Bounds on the spin states of a ligand-bridged pair of ions of spin 1/2 and 1

The cluster has four orbitals and five electrons, with model parameters in eV:
- ion A: orbital d₁ at ε = −2; U = 6
- ligand L: orbital p at ε = −3; U = 3
- ion B: orbitals d₁ and d₂ at ε = −6; U = 6, J = 1
Each atom has Σ εᵢnᵢ + U Σ nᵢ↑nᵢ↓, plus Kanamori's (U − 5J/2)nᵢnⱼ − 2J Sᵢ·Sⱼ + J(c†ᵢ↑c†ᵢ↓cⱼ↓cⱼ↑ + h.c.) for each pair of its orbitals. The hopping −t Σσ (c†ᵢσ cⱼσ + h.c.) has t = 1 for A(d₁)–L(p) and B(d₁)–L(p).

E(S) is this finite model's lowest energy with total spin S, measured from −14 eV, the rounded minimum without hopping. Which spin is lowest, and how much of the Hilbert space does a proof need?

Bounds are rounded outwards (lower ones down, upper ones up, after a tiny safety margin that can shift even round values). Differences and percentages come from the printed numbers.

Write n(s) for an atom with n electrons and spin s. The atomic multiplets used below are
- A: 0(0) at 0; 1(1/2) at −2; 2(0) at 2
- L: 0(0) at 0; 1(1/2) at −3; 2(0) at −3
- B: 1(1/2) at −6; 2(1) at −9; 2(0) at −7; 3(1/2) at −5

Sort the states of spin S into classes by the multiplet on each atom. If a state's parts have lengths xₖ, then ⟨H⟩ ≥ Σ fₖxₖ² − 2Σ τₖₗxₖxₗ, where fₖ is class k's atomic energy and τₖₗ, for l < k, is the norm of the hopping between two classes. So this comparison matrix's lowest eigenvalue bounds E(S) from below. H also conserves the parity of the electron count in each of {A(d₁), L(p), B(d₁)} and B(d₂), so each parity sector can have its own matrix, and E(S) is at least the least of their bounds. Numerically a lowest state lies in (even, odd) for S = 1/2 and 3/2. There the matrix has eight classes for S = 1/2 and three classes for S = 3/2.

class | A L B | f | τ to earlier rows, S = 1/2 | τ to earlier rows, S = 3/2 | x² at the bound, S = 1/2 | true weight
1 | 1(1/2) 2(0) 2(1) | 0 | – | – | 0.854 | 0.883
2 | 1(1/2) 2(0) 2(0) | 2 | – | no such state | 0.013 | 0.0001
3 | 1(1/2) 1(1/2) 3(1/2) | 4 | 1.00 to 1, 1.00 to 2 | 1.00 to 1 | 0.070 | 0.056
4 | 2(0) 1(1/2) 2(1) | 4 | 1.00 to 1 | 1.00 to 1 | 0.053 | 0.055
5 | 0(0) 2(0) 3(1/2) | 6 | 1.41 to 3 | no such state | 0.003 | 0.002
6 | 2(0) 1(1/2) 2(0) | 6 | 1.00 to 2 | no such state | 0.0008 | 0.0001
7 | 2(0) 2(0) 1(1/2) | 7 | 1.22 to 4, 0.707 to 6 | no such state | 0.002 | 0.001
8 | 2(0) 0(0) 3(1/2) | 11 | 1.41 to 3, 1.22 to 4, 0.707 to 6 | no such state | 0.004 | 0.003

With their entries unrounded, the matrices' lowest eigenvalues are at least −0.537 and −0.450. Next, keep all states below a cut in f. Alone they give an upper bound. Keeping their coupling to the rest, whose own block is replaced by floors from its comparison matrix, gives a lower bound. For S = 1/2 the cuts keep 1, 3, 9 and 16 of 20 states. The last row is a verified diagonalization, and the others took 0.07 s in all.

method | E(1/2) | E(3/2)
classes by charge alone | ≥ −0.744 | ≥ −0.450
classes by multiplet | ≥ −0.567 | ≥ −0.450
classes by multiplet and parity | ≥ −0.537 | ≥ −0.450
cut at 1 eV | [−0.537, 0.001] | [−0.450, 0.001]
cut at 3 eV | [−0.537, 0.001] | [−0.450, 0.001]
cut at 6 eV | [−0.501, −0.449] | [−0.450, −0.449]
cut at 10 eV | [−0.500, −0.470] | [−0.450, −0.449]
all states | [−0.4994, −0.4993] | [−0.4495, −0.4494]

For S = 1/2 the multiplet bound in the sector shown misses the last row's upper end by 0.0377 eV, or 7.6% of |E(1/2)|, which measures the gain from hopping. Making the true state's couplings between classes all negative changes nothing, so the slack comes from its parts not attaining the norms and floors. The ground state is a doublet, and the quartet is 49.8 to 50.0 meV higher. Given its upper bound, the rows down to classes by charge alone already exclude the other spin shown.

With every hopping scaled, the bound by multiplet and parity and a numerical eigenvector give these brackets.

factor | E(1/2) | E(3/2) | width/|E(1/2)|
0.25 | [−0.03142, −0.03125] | [−0.03101, −0.03100] | 0.54%
0.5 | [−0.1276, −0.1250] | [−0.12133, −0.12132] | 2.1%
1.5 | [−1.262, −1.115] | [−0.91548, −0.91547] | 13%
2 | [−2.256, −1.951] | [−1.46411, −1.46410] | 16%